A particle in a floor plan of twelve rectangles

· · A B ·
C D E F G
H I J · K
L · · · ·

The columns are 4, 2, 3, 2 and 2 wide, and the rows, from the top, 2, 1, 3 and 4 high. Bound the lowest eigenvalue λ of the continuum −∇² in the lettered region, with ψ = 0 on its walls. Which shared edges matter most to the lower bound?

Bounds are rounded outwards (lower ones down, upper ones up). Gaps and losses come from the printed bounds.

Enlarging the region lowers λ, so the enclosing 13×10 box gives λ ≥ π²(1/169 + 1/100) ≥ 0.1570. Rounding it into a disc of the same area 72 also lowers it (Faber–Krahn), so λ ≥ 2.4048²π/72 ≥ 0.2523. Along a wall-to-wall chord of length ℓ, the kinetic energy is at least π²/ℓ² per unit probability. Summed over the axis-parallel chords through a point, 1/ℓ² is 1/169 + 1/64 = 233/10816 in C; 1/81 + 1/64 = 145/5184 in H; 1/169 + 1/36 = 205/6084 in E; 1/81 + 1/36 = 13/324 in J; 1/36 + 1/25 = 61/900 in A; 1/169 + 1/16 = 185/2704 in D and G; and no less in B, F, I, K and L. So λ ≥ 233π²/10816 ≥ 0.2126.

The inscribed 9×4 rectangle CDEHIJ gives λ ≤ 97π²/1296 ≤ 0.7387. A better trial state mixes the normalized ground states of four rectangles, each extended by zero: u₁ on CDEHIJ (9×4, level 0.7387), u₂ on CHL (4×8, level 0.7711), u₃ on AEJ (3×6, level 1.371) and u₄ on ABEF (5×3, level 1.492). Where they overlap, (∫uᵢuⱼ, ∫∇uᵢ·∇uⱼ) is (0.312, 0.0864) for u₁u₂; (0.290, 0.115) for u₁u₃; (0.0168, −0.0857) for u₁u₄; (0.439, 0.295) for u₃u₄. These are rounded to the safe side, and ψ = 10u₁ + 8u₂ + u₃ + u₄ has ∫ψ² ≥ 222.934 and ∫|∇ψ|² ≤ 141.0834, so λ ≤ 0.6329.

Hersch's method gives each shared edge its own number p, and adds p∫ψ² over that edge to the energy on one side and −p∫ψ² on the other, which changes nothing in total. Each rectangle then separates into intervals with these Robin coefficients at their ends (∞ at walls), and λ is at least the lowest rectangle's level. The table gives each interval's two coefficients and its ground state, with rounded constants and coordinates measured within the rectangle, and adds up the exact levels, each rounded down.

rectangle | x ends: ground state | y ends: ground state | level ≥
A | (∞, 0.68): sin(0.766x) | (−0.53, ∞): sinh(0.213(2−y)) | 0.586 − 0.046 = 0.540
B | (−0.68, ∞): sinh(0.539(2−x)) | (0.23, ∞): sin(0.909(2−y)) | −0.291 + 0.826 = 0.535
C | (∞, 0): sin(πx/8) | (−0.87, ∞): sin(0.616(1−y)) | 0.154 + 0.380 = 0.534
D | (0, −0.23): cosh(0.367x) | (−0.76, ∞): sin(0.828(1−y)) | −0.135 + 0.686 = 0.551
E | (0.23, 1.21): sin(0.525(3−x) + 0.41) | (−0.15, 0.53): cos(0.516y + 0.28) | 0.275 + 0.266 = 0.541
F | (−1.21, 2.01): sinh(1.21(2−x) + 0.69) | (∞, −0.23): sin(1.41y) | −1.453 + 1.985 = 0.532
G | (−2.01, ∞): sinh(2.01(2−x)) | (1.39, ∞): sin(2.15(1−y)) | −4.035 + 4.603 = 0.568
H | (∞, 0.22): sin(0.497x) | (0.35, 0.87): sin(0.534(3−y) + 0.55) | 0.246 + 0.284 = 0.530
I | (−0.22, 0.14): cosh(0.273(2−x) + 0.57) | (∞, 0.76): sin(0.781y) | −0.075 + 0.609 = 0.534
J | (−0.14, ∞): sin(0.415(3−x)) | (∞, 0.15): sin(0.605y) | 0.172 + 0.365 = 0.537
K | (∞, ∞): sin(πx/2) | (∞, −1.39): sinh(1.39y) | 2.467 − 1.931 = 0.536
L | (∞, ∞): sin(πx/4) | (∞, −0.35): sinh(0.285y) | 0.616 − 0.082 = 0.534

Hence λ ≥ 0.530, set by H. Subdividing tightens this. Each row below uses the optimal p on its grid for the lower bound, and Rayleigh–Ritz with piecewise biquadratic functions for the upper one. Graded parts grow as 1:3:5:… from both ends.

parts per side | numbers p | functions | lower | upper | gap/upper | time
1 | 14 | 29 | 0.534 | 0.599 | 11% | 9 ms
2 equal | 76 | 153 | 0.555 | 0.590 | 5.9% | 20 ms
4 equal | 344 | 689 | 0.570 | 0.587 | 2.9% | 50 ms
8 equal | 1456 | 2913 | 0.5784 | 0.5853 | 1.2% | 0.2 s
8 graded | 1456 | 2913 | 0.5811 | 0.5847 | 0.62% | 0.2 s
16 graded | 5984 | 11969 | 0.58353 | 0.58453 | 0.17% | 0.8 s

The certificate's 0.530 closes 84% of the gap between Faber–Krahn's 0.2523 and the upper bound 0.58453.

The undivided rectangles give 0.5346 with optimal p. Here one edge at a time is held at p = 0, a plain Neumann cut, and the others are re-optimized.

edge | size of its best p | λ ≥ | loss
C–H | 0.87 | 0.4222 | 0.1124
H–L | 0.35 | 0.4504 | 0.0842
D–I | 0.77 | 0.4517 | 0.0829
H–I | 0.23 | 0.4721 | 0.0625
A–E | 0.53 | 0.5049 | 0.0297
E–F | 1.21 | 0.5251 | 0.0095
I–J | 0.15 | 0.5255 | 0.0091
E–J | 0.16 | 0.5283 | 0.0063
A–B | 0.68 | 0.5287 | 0.0059
D–E | 0.23 | 0.5328 | 0.0018
B–F | 0.23 | 0.5343 | 0.0003
F–G | 2.02 | 0.5345 | 0.0001
G–K | 1.39 | 0.5346 | <0.0001
C–D | 0.003 | 0.5346 | <0.0001

The largest p, 2.02 at F–G, isn't the most needed: its two rectangles hold <0.1% of the best trial state, and those of C–H hold 53%.